Testing second-order perturbation theory for a linear rotor in an axial field

(a) A linear rotor has H = L² + V with V = 3 cos θ − 3 cos²θ, in units of its rotational constant. E₀ is its lowest energy with L_z = 2. Let C be the energy through second order in P = V. First order is too high and the second-order term is negative, which suggests E₀ ≥ C. Prove or refute this.
(b) As in (a), with V = 6 cos θ − 3 cos²θ.

Bounds are rounded outwards (lower ones down, upper ones up), and in the proof C is rounded towards E₀. Gaps and percentages come from the rounded numbers as printed.

(a) Writing ψ = f(θ) sin²θ e^(2iϕ) turns H into −∇² + V on f, where ∇²f = f″ + 5f′ cot θ, with weight sin⁵θ, and V gains the constant 6. With c = cos θ ∈ [−1, 1] and the constant 6 included, V = −3c² + 3c + 6.

Without P = 3c − 3c² the state is φ = 1, at energy 6. Averaging over the normalized measure, ⟨cⁿ⁺²⟩/⟨cⁿ⟩ = (n + 1)/(n + 7) and odd moments vanish, so ⟨c²⟩ = 1/7 and ⟨c⁴⟩ = 1/21. Then the first order is ⟨−3c² + 3c⟩ = −3/7. The correction gφ solves −∇²g = 3c² − 3c − 3/7, and matching powers gives g = 3c²/14 − c/2. The second order is
  ⟨g(P + 3/7)⟩ = ⟨−9c⁴/14 + 15c³/7 − 69c²/49 − 3c/14⟩ = −3/98 − 69/343 = −159/686
so C = 6 − 3/7 − 159/686 = 3663/686 > 5.339.

Take f = 1 − c/2 + c²/2, so that f′ = (1/2 − c) sin θ. Averaging over the normalized measure, ⟨cⁿ⁺²⟩/⟨cⁿ⟩ = (n + 1)/(n + 7) and odd moments vanish, so ⟨c²⟩ = 1/7, ⟨c⁴⟩ = 1/21 and ⟨c⁶⟩ = 5/231. Then
  norm = ⟨c⁴/4 − c³/2 + 5c²/4 − c + 1⟩ = 1/84 + 5/28 + 1 = 25/21
  kinetic = ⟨−c⁴ + c³ + 3c²/4 − c + 1/4⟩ = −1/21 + 3/28 + 1/4 = 13/42
  potential = ⟨−3c⁶/4 + 9c⁵/4 − 15c⁴/4 + 15c³/4 + 3c²/2 − 3c + 6⟩ = −5/308 − 5/28 + 3/14 + 6 = 927/154
and E₀ ≤ (13/42 + 927/154)/(25/21) = 1462/275 < 5.317. That is less than C, so the claim is false.

A valid lower bound. For real W(θ), integrating ‖f′ + Wf‖² by parts gives H = A†A + U, with A = d/dθ + W and U = V + div W − W², where div W = W′ + 5W cot θ. As A†A ≥ 0, E₀ ≥ inf U, and a number lies under U if the difference can be written with no negative term. With W = (bc + a) sin θ, U = b²c⁴ + 2abc³ + (a² − b² + 7b − 3)c² + (−2ab + 6a + 3)c − a² − b + 6, and inf U is largest near a = −0.544 and b = 0.418. For W = (21c/50 − 27/50) sin θ,
  div W = 147c²/50 − 81c/25 − 21/50 and W² = −441c⁴/2500 + 567c³/1250 − 72c²/625 − 567c/1250 + 729/2500
  U = 441c⁴/2500 − 567c³/1250 + 69c²/1250 + 267c/1250 + 13221/2500
  U − 2359/450 = (c + 1/3)²[(1 − c)(987/2500 − 441c/2500) + 13/625] + c²/1250 ≥ 0
so E₀ ≥ 2359/450 > 5.242.

So 5.242 ≤ E₀ ≤ 5.317, a gap of 0.66% of the height above the bottom of the well (11.3). Numerically (uncertified) E₀ ≈ 5.3007. On the same scale the lower bound misses it by 0.52%, and the upper by 0.14%. C ≈ 5.3397 lies above the numerical E₀ by 0.35% of that scale.

(b) With c = cos θ ∈ [−1, 1] and the constant 6 included, V = −3c² + 6c + 6.

Without P = 6c − 3c² the state is φ = 1, at energy 6. Averaging over the normalized measure, ⟨cⁿ⁺²⟩/⟨cⁿ⟩ = (n + 1)/(n + 7) and odd moments vanish, so ⟨c²⟩ = 1/7 and ⟨c⁴⟩ = 1/21. Then the first order is ⟨−3c² + 6c⟩ = −3/7. The correction gφ solves −∇²g = 3c² − 6c − 3/7, and matching powers gives g = 3c²/14 − c. The second order is
  ⟨g(P + 3/7)⟩ = ⟨−9c⁴/14 + 30c³/7 − 579c²/98 − 3c/7⟩ = −3/98 − 579/686 = −300/343
so C = 6 − 3/7 − 300/343 = 1611/343 > 4.696.

Take f = 1 − c + c²/2, so that f′ = (1 − c) sin θ. Averaging over the normalized measure, ⟨cⁿ⁺²⟩/⟨cⁿ⟩ = (n + 1)/(n + 7) and odd moments vanish, so ⟨c²⟩ = 1/7, ⟨c⁴⟩ = 1/21 and ⟨c⁶⟩ = 5/231. Then
  norm = ⟨c⁴/4 − c³ + 2c² − 2c + 1⟩ = 1/84 + 2/7 + 1 = 109/84
  kinetic = ⟨−c⁴ + 2c³ − 2c + 1⟩ = −1/21 + 1 = 20/21
  potential = ⟨−3c⁶/4 + 9c⁵/2 − 21c⁴/2 + 12c³ − 3c² − 6c + 6⟩ = −5/308 − 1/2 − 3/7 + 6 = 1557/308
and E₀ ≤ (20/21 + 1557/308)/(109/84) = 5551/1199 < 4.630. That is less than C, so the claim is false.

A valid lower bound. With W = (bc + a) sin θ, U = b²c⁴ + 2abc³ + (a² − b² + 7b − 3)c² + (−2ab + 6a + 6)c − a² − b + 6, and inf U is largest near a = −1.04 and b = 0.293. For W = (3c/10 − 26/25) sin θ,
  div W = 21c²/10 − 156c/25 − 3/10 and W² = −9c⁴/100 + 78c³/125 − 2479c²/2500 − 78c/125 + 676/625
  U = 9c⁴/100 − 78c³/125 + 229c²/2500 + 48c/125 + 5773/1250
  U − 113/25 = (c + 2/5)²[(1 − c)(303/500 − 9c/100) + 243/33125] + (1369/66250)(c + 21/185)² ≥ 0
so E₀ ≥ 113/25 = 4.52.

So 4.520 ≤ E₀ ≤ 4.630, a gap of 0.81% of the height above the bottom of the well (13.6). Numerically (uncertified) E₀ ≈ 4.6004. On the same scale the lower bound misses it by 0.59%, and the upper by 0.22%. C ≈ 4.6968 lies above the numerical E₀ by 0.71% of that scale.